45 particles with the logarithmic repulsion −ln r in a periodic 2D cell

45 identical classical particles lie in a periodic cell of area 45, which is a 1 : √3 rectangle. They and their images interact by v(r) = −ln r, in a uniform neutralizing background. Enclose e₀, the least value of the energy per particle e.

Bounds, including those on the frustration, are rounded outwards (lower ones down, upper ones up). Gaps come from the printed bounds.

The edges are 5.097, 8.828, and the wave exp(2πik·x) with indices (n₁ n₂) has k² = q/77.942, where q = 3n₁² + n₂². Take Ewald's split v = s + w with s = ½E₁(πr²), and let a hat denote the Fourier transform. Then e = b + ½ Σ s(r) + ½ Σ m ŵ(k). The first sum is over a particle's partners and images, averaged over particles, and the second over k ≠ 0, with m = |Σ exp(2πik·x)|²/2025. The constant is b = [−ŝ(0) − w(0)]/2 = −0.680486. Both sums are nonnegative, so e₀ ≥ −0.6805.

A Bravais lattice fits if its reciprocal basis has integer indices with determinant ±45. The best found are:
basis | q | first three r (partners) | ½ Σ s | ½ Σ m ŵ | e, at most
(0 9) (5 4) | 81, 91 | 1.019 (2), 1.081 (2), 1.133 (2) | 0.00933 | 0.01154 | −0.65961
(0 9) (5 3) | 81, 84 | 1.019 (2), 1.038 (2), 1.193 (2) | 0.009764 | 0.012133 | −0.65858
(3 7) (3 −8) | 76, 91 | 0.987 (2), 1.081 (2), 1.183 (2) | 0.01004 | 0.01252 | −0.65792
(5 0) (2 −9) | 75, 93 | 0.981 (2), 1.092 (2), 1.177 (2) | 0.010144 | 0.012674 | −0.65766
None of 304 numerical descents beats the first.

Following Delsarte and Yudin, move a function g(x) = Σ g_k cos(2πk·x)/45 from the first sum to the second. Both stay nonnegative if g lies below s summed over images and g_k ≥ −ŵ(k), and the bound rises by [g₀ − g(0)]/2. Linear programs find g, and Taylor bounds on boxes prove the inequality. Gaps are relative to the 0.0209 between b and the upper bound. Unused waves have g_k = 0, so their ½ Σ m ŵ is dropped, which is listed for the best trial on the same scale. The relaxed (dual) optimum can give an unused wave an impossible m ≤ −0.002, and the first with k² < 5.5 is named.
q up to | waves | lower bound | gap | dropped | violated | seconds
25 | 42 | −0.6792 | 94% | 55% | m(3 0) = −0.41 | 0.2
52 | 102 | −0.6730 | 64% | 55% | m(4 3) = −0.39 | 0.3
84 | 160 | −0.6709 | 54% | 27% | m(4 8) = −0.12 | 1.0
172 | 320 | −0.66042 | 3.9% | under 0.1% | m(5 10) = −0.14 | 0.7
259 | 478 | −0.66015 | 2.6% | under 0.1% | m(7 11) = −0.059 | 2.1
388 | 712 | −0.66014 | 2.5% | under 0.1% | m(11 6) = −0.0060 | 3.7
So −0.66014 ≤ e₀ ≤ −0.65961.

Some waves of the best certificate, with m averaged over those related by symmetry (uncertified; 0 means zero within the solvers' tolerance):
indices | number | q | k | ŵ | ŵ + g_k | m, relaxed | m, trial
(0 1) | 2 | 1 | 0.113 | 11.9 | 11.9 | 0 | 0
(1 0) | 2 | 3 | 0.196 | 3.66 | 3.67 | 0 | 0
(0 2) | 2 | 4 | 0.227 | 2.64 | 2.64 | 0 | 0
(4 5) | 4 | 73 | 0.968 | 0.00896 | 0.0013 | 0 | 0
(5 0) | 2 | 75 | 0.981 | 0.00805 | 6.4×10⁻⁵ | 0 | 0
(2 8) | 4 | 76 | 0.987 | 0.00763 | 0.00090 | 0 | 0
(3 7) | 4 | 76 | 0.987 | 0.00763 | 0.00084 | 0 | 0
(5 1) | 4 | 76 | 0.987 | 0.00763 | 3.3×10⁻⁵ | 0 | 0
(5 2) | 4 | 79 | 1.007 | 0.00650 | 0 | 0.044 | 0
(0 9) | 2 | 81 | 1.019 | 0.00585 | 0 | 0.15 | 1
(1 9) | 4 | 84 | 1.038 | 0.00500 | 0 | 0.13 | 0
(4 6) | 4 | 84 | 1.038 | 0.00500 | 0 | 0.19 | 0
(5 3) | 4 | 84 | 1.038 | 0.00500 | 0 | 0.10 | 0
(3 8) | 4 | 91 | 1.081 | 0.00348 | 0 | 0.094 | 0
(5 4) | 4 | 91 | 1.081 | 0.00348 | 0 | 0.37 | 0.50
(2 9) | 4 | 93 | 1.092 | 0.00314 | 0 | 0.063 | 0
(4 7) | 4 | 97 | 1.116 | 0.00256 | 0 | 0.11 | 0
(0 10) | 2 | 100 | 1.133 | 0.00220 | 0 | 0.19 | 0
(5 5) | 4 | 100 | 1.133 | 0.00220 | 0 | 0.096 | 0.50
(1 10) | 4 | 103 | 1.150 | 0.00190 | 0 | 0.11 | 0
(10 1) | 4 | 301 | 1.965 | 2.22×10⁻⁷ | 1.1×10⁻⁵ | 0 | 0.50
Over all waves, and from unrounded values, the trial's ½ Σ (ŵ + g_k) m is 3% of the gap, with 2% from (10 1), and its pairs' s − g is the rest.

The infinite triangular crystal has e = −0.660559. This cell provably frustrates it, by between 0.00041 and 0.00095 per particle.